A lower bound worked in full for the chloromethyl cation (H₂CCl⁺) with C–Cl at 2.3 Å, (4e, 4o)

The model geometry is planar C2v, with these bond lengths in Å: C–Cl 1.59; each C–H 1.10. Angle: H1–C–H2 121°. From there C–Cl is set to 2.3 Å, the pieces moving rigidly. H is the Coulomb Hamiltonian of 4 electrons in the 4 natural orbitals of a ¹A₁ CASSCF/cc-pVDZ solution, with 10 inner orbitals (6 a₁, 1 b₁, 3 b₂) kept full.

Orbitals (C2v labels; main atomic weights):
1 (b₁): Cl 3pπ
2 (a₁): σ(C–Cl); Cl 3p 52%, C 2p 38%
3 (a₁): σ*(C–Cl); Cl 3p 47%, C 2p 40%
4 (b₁): C 2pπ

With E_pq = Σ_σ a†_pσ a_qσ, and leaving out the constant energy of the nuclei and inner orbitals, H = Σ h_pq E_pq + ½ Σ (pq|rs)(E_pq E_rs − δ_qr E_ps). The integrals below, rounded to whole millihartrees (mEh), define this finite model, whose lower bounds say nothing about the continuum. Those not related to them by permutation symmetry are zero.
h₁₁ = −1908, h₂₂ = −1953, h₃₃ = −1729, h₄₄ = −1519, h₁₄ = −142, h₂₃ = 140
(11|11) = 481, (22|22) = 447, (33|33) = 489, (44|44) = 487, (11|22) = 375, (11|33) = 381, (11|44) = 302, (22|33) = 459, (22|44) = 386, (33|44) = 415
(12|12) = 19, (13|13) = 17, (14|14) = 73, (23|23) = 170, (24|24) = 25, (34|34) = 27
(11|14) = 94, (11|23) = −91, (12|13) = −10, (12|24) = −3, (12|34) = −14, (13|24) = −9, (13|34) = −1, (14|22) = 8, (14|23) = −89, (14|33) = 3, (14|44) = −60, (22|23) = 22, (23|33) = 39, (23|44) = 110, (24|34) = 19

Enclose its lowest singlet energy E by a trial state and a certificate short enough to check.

Energy bounds are rounded outwards (lower ones down, upper ones up), and floors on eigenvalues and the certificate's constant are rounded down. Gaps come from the printed energies.

The determinant Φ with occupations |2200⟩ has E₀ = 2h₁₁ + 2h₂₂ + (11|11) + (22|22) + 4(11|22) − 2(12|12) = −5332. These orthogonal functions have its spin:
E₃₂²Φ/2, with coupling to Φ (23|23) = 170, lies −2h₂₂ + 2h₃₃ − (22|22) + (33|33) − 4(11|22) + 4(11|33) + 2(12|12) − 2(13|13) = 518 above it
E₃₂E₄₁Φ, with squared norm 4 and coupling to Φ −2(13|24) + 4(14|23) = −338
E₄₁²Φ/2, with coupling to Φ (14|14) = 73
E₃₁²E₄₂²Φ/4, with coupling to Φ 0
On Φ and these, H − E₀ has the lower triangle [0; 170, 518; −338, −328, 2960; 73, 0, −328, 816; 0, 73, −338, 170, 1418]. The coefficients 1, −0.25, 0.08, −0.06, 0.04 give E ≤ −5332 − 79.485/1.0933 ≤ −5404.70. Full CI, which is numerically exact, gives E ≤ −5412.241, so the correlation energy E₀ − E is 80.241 mEh.

On 4 electrons, H is a sum over pairs of K = (h + h′)/3 + v, where h and h′ act on the pair's two electrons and v is their repulsion. A singlet has on average 3 singlet and 3 triplet pairs. Each costs at least K's lowest eigenvalue for its spin (the D condition). The normalized pair 11 has 2×(−1908)/3 + 481 = −791.0, and 12 has (−1908 − 1953)/3 + 375 ± 19. Here are K's blocks, as rounded lower triangles, each with a floor on its eigenvalues that was proved by exact elimination.
Singlet 11, 14, 22, 23, 33, 44: [−791.0; 66.0, −767.3; 19.0, −4.2, −855.0; −14.1, −23.0, 97.1, −598.3; 17.0, −1.4, 170.0, 121.2, −663.7; 73.0, −151.8, 25.0, 26.9, 27.0, −525.7] ≥ −956.9
Singlet 12, 13, 24, 34: [−893.0; −54.3, −814.3; −42.3, −103.0, −746.3; −98.0, −45.3, 175.7, −640.7] ≥ −963.9
Triplet 12, 13, 24, 34: [−931.0; −34.3, −848.3; 36.3, 75.0, −796.3; 80.0, 43.3, 137.7, −694.7] ≥ −975.6
Triplet 14, 23: [−913.3; −5.0, −938.3] ≥ −939.3
So E ≥ −3×963.9 − 3×975.6 = −5818.5, a gap of 506% of the correlation energy.

Holes give the Q condition. The full shell has the Fock elements F₁₁ = −1908 + 481 + 2×375 − 19 + 2×381 − 17 + 2×302 − 73 = 580, F₂₂ = −1953 + 447 + 2×375 − 19 + 2×459 − 170 + 2×386 − 25 = 720, F₃₃ = −1729 + 489 + 2×381 − 17 + 2×459 − 170 + 2×415 − 27 = 1056, F₄₄ = −1519 + 487 + 2×302 − 73 + 2×386 − 25 + 2×415 − 27 = 1049, F₁₄ = −82 and F₂₃ = 230, and the energy tr(h + F) = −3704. Its 4 holes have −F for h and the same repulsion, and form 3 singlet and 3 triplet pairs.
Singlet 11, 14, 22, 23, 33, 44: [94.3; 171.6, −168.0; 19.0, −4.2, −33.0; −14.1, −23.0, −77.3, 37.0; 17.0, −1.4, 170.0, −53.3, −215.0; 73.0, −46.2, 25.0, 26.9, 27.0, −212.3] ≥ −320.6
Singlet 12, 13, 24, 34: [−39.3; −177.7, −147.3; 32.3, −103.0, −178.7; −98.0, 29.3, 52.3, −259.7] ≥ −323.7
Triplet 12, 13, 24, 34: [−77.3; −157.7, −181.3; −38.3, 75.0, −228.7; 80.0, −31.3, 14.3, −313.7] ≥ −344.1
Triplet 14, 23: [−314.0; −5.0, −303.0] ≥ −316.0
So E ≥ −3704 − 3×323.7 − 3×344.1 = −5707.4, a gap of 368%.

Subtracting squares first does better. Let γ_pq = ⟨E_pq⟩ and Γ_pq,rs = Σ_στ ⟨a†_pσ a†_qτ a_sτ a_rσ⟩ = Γ_qp,sr = Γ_rs,pq in a real state, so that ⟨H⟩ = Σ h_pq γ_pq + ½ Σ (pr|qs) Γ_pq,rs. ‖B‖² is ⟨B†B⟩ summed over any spin components, P†_pq = a†_p↑a†_q↓ + a†_q↑a†_p↓ (one term if p = q), and σ_pq = a†_p σ a_q with Pauli's matrices.
s₁ = ‖E₂₃ − 0.76E₁₄ − 0.5E₄₁ + 0.4E₃₂‖² = 0.25γ₁₁ + 0.16γ₂₂ + γ₃₃ + 0.5776γ₄₄ + 0.8276Γ₁₄,₄₁ + 1.16Γ₂₃,₃₂ + 0.76Γ₁₁,₄₄ − 1.608Γ₁₂,₄₃ − 1.92Γ₁₃,₄₂ + 0.8Γ₂₂,₃₃
s₂ = ‖−0.58E₁₁ + 0.56E₂₃ + 0.18E₃₂ + 1‖² = 1 − 0.8236γ₁₁ + 0.0324γ₂₂ + 0.3136γ₃₃ + 1.48γ₂₃ + 0.3364Γ₁₁,₁₁ + 0.346Γ₂₃,₃₂ − 0.8584Γ₁₂,₁₃ + 0.2016Γ₂₂,₃₃
s₃ = ‖P†₁₂ − 0.79P†₁₃ − 0.18P†₃₄‖² = 3.313 − 1.6241γ₁₁ − γ₂₂ − 0.6565γ₃₃ − 0.0324γ₄₄ − 0.2844γ₁₄ + 1.58γ₂₃ + Γ₁₂,₁₂ + Γ₁₂,₂₁ + 0.6241Γ₁₃,₁₃ + 0.6241Γ₁₃,₃₁ + 0.0324Γ₃₄,₃₄ + 0.0324Γ₃₄,₄₃ − 1.58Γ₁₂,₁₃ − 1.58Γ₁₂,₃₁ − 0.36Γ₁₂,₃₄ − 0.36Γ₁₂,₄₃ + 0.2844Γ₁₃,₃₄ + 0.2844Γ₁₃,₄₃
s₄ = ‖σ₁₄ − 0.78σ₁₁ + 0.29σ₂₃‖² = 1.8252γ₁₁ + 0.2523γ₃₃ + 3γ₄₄ − 4.68γ₁₄ − 1.8252Γ₁₁,₁₁ − 2Γ₁₄,₁₄ − Γ₁₄,₄₁ − 0.1682Γ₂₃,₂₃ − 0.0841Γ₂₃,₃₂ + 4.68Γ₁₁,₁₄ + 0.4524Γ₁₂,₁₃ + 0.9048Γ₁₂,₃₁ − 1.16Γ₁₃,₂₄ − 0.58Γ₁₃,₄₂
s₅ = ‖σ₃₃ + 0.88σ₂₂ − 0.82σ₂₃ + 0.11σ₃₂‖² = 2.3595γ₂₂ + 5.0172γ₃₃ − 3.6696γ₂₃ − 2.3232Γ₂₂,₂₂ − 3.129Γ₂₃,₂₃ − 4.2045Γ₂₃,₃₂ − 3Γ₃₃,₃₃ + 3.7488Γ₂₂,₂₃ + 0.5412Γ₂₂,₃₃ + 4.26Γ₂₃,₃₃
s₆ = ‖P†₁₁ + 0.51P†₁₄ − 0.11P†₂₃‖² = 1.5444 − 1.2601γ₁₁ − 0.0121γ₂₂ − 0.0121γ₃₃ − 0.2601γ₄₄ − 1.02γ₁₄ + 0.5Γ₁₁,₁₁ + 0.2601Γ₁₄,₁₄ + 0.2601Γ₁₄,₄₁ + 0.0121Γ₂₃,₂₃ + 0.0121Γ₂₃,₃₂ + 1.02Γ₁₁,₁₄ − 0.22Γ₁₁,₂₃ − 0.1122Γ₁₄,₂₃ − 0.1122Γ₁₄,₃₂
s₇ = ‖E₂₃ + 0.58E₄₄ − 0.33E₄₁ + 0.24E₃₂‖² = 0.1089γ₁₁ + 0.0576γ₂₂ + γ₃₃ + 0.3364γ₄₄ − 0.3828γ₁₄ + 0.1089Γ₁₄,₄₁ + 1.0576Γ₂₃,₃₂ + 0.3364Γ₄₄,₄₄ − 0.66Γ₁₂,₄₃ − 0.1584Γ₁₃,₄₂ − 0.3828Γ₁₄,₄₄ + 0.48Γ₂₂,₃₃ + 1.4384Γ₂₄,₃₄
s₈ = ‖E₂₃ + E₄₄ − 0.86E₁₄ + 0.58E₃₂‖² = 0.3364γ₂₂ + γ₃₃ + 1.7396γ₄₄ + 0.7396Γ₁₄,₄₁ + 1.3364Γ₂₃,₃₂ + Γ₄₄,₄₄ − 0.9976Γ₁₂,₄₃ − 1.72Γ₁₃,₄₂ − 1.72Γ₁₄,₄₄ + 1.16Γ₂₂,₃₃ + 3.16Γ₂₄,₃₄
s₉ = ‖P†₂₂ + 0.68P†₁₁ + 0.38P†₄₄ + 0.22P†₃₃‖² = 1.6552 − 0.4624γ₁₁ − γ₂₂ − 0.0484γ₃₃ − 0.1444γ₄₄ + 0.2312Γ₁₁,₁₁ + 0.5Γ₂₂,₂₂ + 0.0242Γ₃₃,₃₃ + 0.0722Γ₄₄,₄₄ + 0.68Γ₁₁,₂₂ + 0.1496Γ₁₁,₃₃ + 0.2584Γ₁₁,₄₄ + 0.22Γ₂₂,₃₃ + 0.38Γ₂₂,₄₄ + 0.0836Γ₃₃,₄₄

In ⟨H⟩ − 48s₁ − 158.7s₂ − 15.8s₃ − 5.3s₄ − 15s₅ − 149.9s₆ − 79s₇ − 24s₈ − 19s₉, these coefficients change:
constant: −158.7 − 3.313×15.8 − 1.5444×149.9 − 1.6552×19 ≥ −474
γ₁₁: −1908 − 0.25×48 + 0.8236×158.7 + 1.6241×15.8 − 1.8252×5.3 + 1.2601×149.9 − 0.1089×79 + 0.4624×19 ≈ −1584.24
γ₂₂: −1953 − 0.16×48 − 0.0324×158.7 + 15.8 − 2.3595×15 + 0.0121×149.9 − 0.0576×79 − 0.3364×24 + 19 ≈ −1977.22
γ₃₃: −1729 − 48 − 0.3136×158.7 + 0.6565×15.8 − 0.2523×5.3 − 5.0172×15 + 0.0121×149.9 − 79 − 24 + 0.0484×19 ≈ −1993.26
γ₄₄: −1519 − 0.5776×48 + 0.0324×15.8 − 3×5.3 + 0.2601×149.9 − 0.3364×79 − 1.7396×24 + 0.1444×19 ≈ −1588.71
γ₁₄: −284 + 0.2844×15.8 + 4.68×5.3 + 1.02×149.9 + 0.3828×79 ≈ −71.56
γ₂₃: 280 − 1.48×158.7 − 1.58×15.8 + 3.6696×15 ≈ 75.2
Γ₁₁,₁₁: 240.5 − 0.3364×158.7 + 1.8252×5.3 − 0.5×149.9 − 0.2312×19 ≈ 117.44
Γ₁₂,₁₂: 375 − 15.8 = 359.2
Γ₁₂,₂₁: 19 − 15.8 = 3.2
Γ₁₃,₁₃: 381 − 0.6241×15.8 ≈ 371.14
Γ₁₃,₃₁: 17 − 0.6241×15.8 ≈ 7.14
Γ₁₄,₁₄: 302 + 2×5.3 − 0.2601×149.9 ≈ 273.61
Γ₁₄,₄₁: 73 − 0.8276×48 + 5.3 − 0.2601×149.9 − 0.1089×79 − 0.7396×24 ≈ −26.77
Γ₂₂,₂₂: 223.5 + 2.3232×15 − 0.5×19 ≈ 248.85
Γ₂₃,₂₃: 459 + 0.1682×5.3 + 3.129×15 − 0.0121×149.9 ≈ 505.01
Γ₂₃,₃₂: 170 − 1.16×48 − 0.346×158.7 + 0.0841×5.3 + 4.2045×15 − 0.0121×149.9 − 1.0576×79 − 1.3364×24 ≈ 5.49
Γ₃₃,₃₃: 244.5 + 3×15 − 0.0242×19 ≈ 289.04
Γ₃₄,₃₄: 415 − 0.0324×15.8 ≈ 414.49
Γ₃₄,₄₃: 27 − 0.0324×15.8 ≈ 26.49
Γ₄₄,₄₄: 243.5 − 0.3364×79 − 24 − 0.0722×19 ≈ 191.55
Γ₁₁,₁₄: 188 − 4.68×5.3 − 1.02×149.9 ≈ 10.3
Γ₁₁,₂₂: 19 − 0.68×19 = 6.08
Γ₁₁,₂₃: −20 + 0.22×149.9 ≈ 12.98
Γ₁₁,₃₃: 17 − 0.1496×19 ≈ 14.16
Γ₁₁,₄₄: 73 − 0.76×48 − 0.2584×19 ≈ 31.61
Γ₁₂,₁₃: −182 + 0.8584×158.7 + 1.58×15.8 − 0.4524×5.3 ≈ −23.21
Γ₁₂,₃₁: −20 + 1.58×15.8 − 0.9048×5.3 ≈ 0.17
Γ₁₂,₃₄: −18 + 0.36×15.8 ≈ −12.31
Γ₁₂,₄₃: −178 + 1.608×48 + 0.36×15.8 + 0.66×79 + 0.9976×24 ≈ −19.05
Γ₁₃,₂₄: −28 + 1.16×5.3 ≈ −21.85
Γ₁₃,₃₄: −2 − 0.2844×15.8 ≈ −6.49
Γ₁₃,₄₂: −178 + 1.92×48 + 0.58×5.3 + 0.1584×79 + 1.72×24 ≈ −28.97
Γ₁₃,₄₃: 6 − 0.2844×15.8 ≈ 1.51
Γ₁₄,₂₃: −28 + 0.1122×149.9 ≈ −11.18
Γ₁₄,₃₂: −18 + 0.1122×149.9 ≈ −1.18
Γ₁₄,₄₄: −120 + 0.3828×79 + 1.72×24 ≈ −48.48
Γ₂₂,₂₃: 44 − 3.7488×15 ≈ −12.23
Γ₂₂,₃₃: 170 − 0.8×48 − 0.2016×158.7 − 0.5412×15 − 0.48×79 − 1.16×24 − 0.22×19 ≈ 21.55
Γ₂₂,₄₄: 25 − 0.38×19 = 17.78
Γ₂₃,₃₃: 78 − 4.26×15 = 14.1
Γ₂₄,₃₄: 220 − 1.4384×79 − 3.16×24 ≈ 30.53
Γ₃₃,₄₄: 27 − 0.0836×19 ≈ 25.41
Sharing each, unrounded, among its equal moments gives new integrals, and a new K.
Singlet 11, 14, 22, 23, 33, 44: [−821.27; −9.59, −810.80; 6.08, −4.24, −820.45; 9.18, −6.18, 9.08, −813.00; 14.16, −1.41, 21.55, 27.70, −750.76; 31.61, −51.15, 17.78, 26.87, 25.41, −676.03] ≥ −829.06
Singlet 12, 13, 24, 34: [−824.75; 1.02, −814.22; −6.93, −25.41, −777.64; −15.68, −14.42, 46.80, −753.01] ≥ −829.06
Triplet 12, 13, 24, 34: [−831.15; 0.85, −828.50; 0.93, 3.56, −827.64; 3.37, 7.93, 8.80, −805.99] ≥ −831.66
Triplet 14, 23: [−757.27; −5.00, −823.97] ≥ −824.35
So E ≥ −474 − 3×829.06 − 3×831.66 = −5456.16, a gap of 55%, and with the short trial state −5456.16 ≤ E ≤ −5404.70.

What each square buys, with the weights optimized afresh each time:
square | E ≥ with those up to it | E ≥ with all but it
s₁ | −5746 | −5562.9
s₂ | −5651 | −5575.2
s₃ | −5622 | −5478.3
s₄ | −5606.9 | −5480.5
s₅ | −5575.1 | −5560.2
s₆ | −5562.2 | −5562.3
s₇ | −5498.9 | −5505.3
s₈ | −5474.2 | −5494.2
s₉ | −5453.7 | −5474.2

A semidefinite program over all squares of aa, a†a† and a†a (DQG) certifies −5417.83 (a gap of 7.0%, in 0.06 s). Adding T1 and T2′, the sums of two squares of cubic operators whose three-electron terms cancel, gives −5413.887 (a gap of 2.1%, in 0.2 s).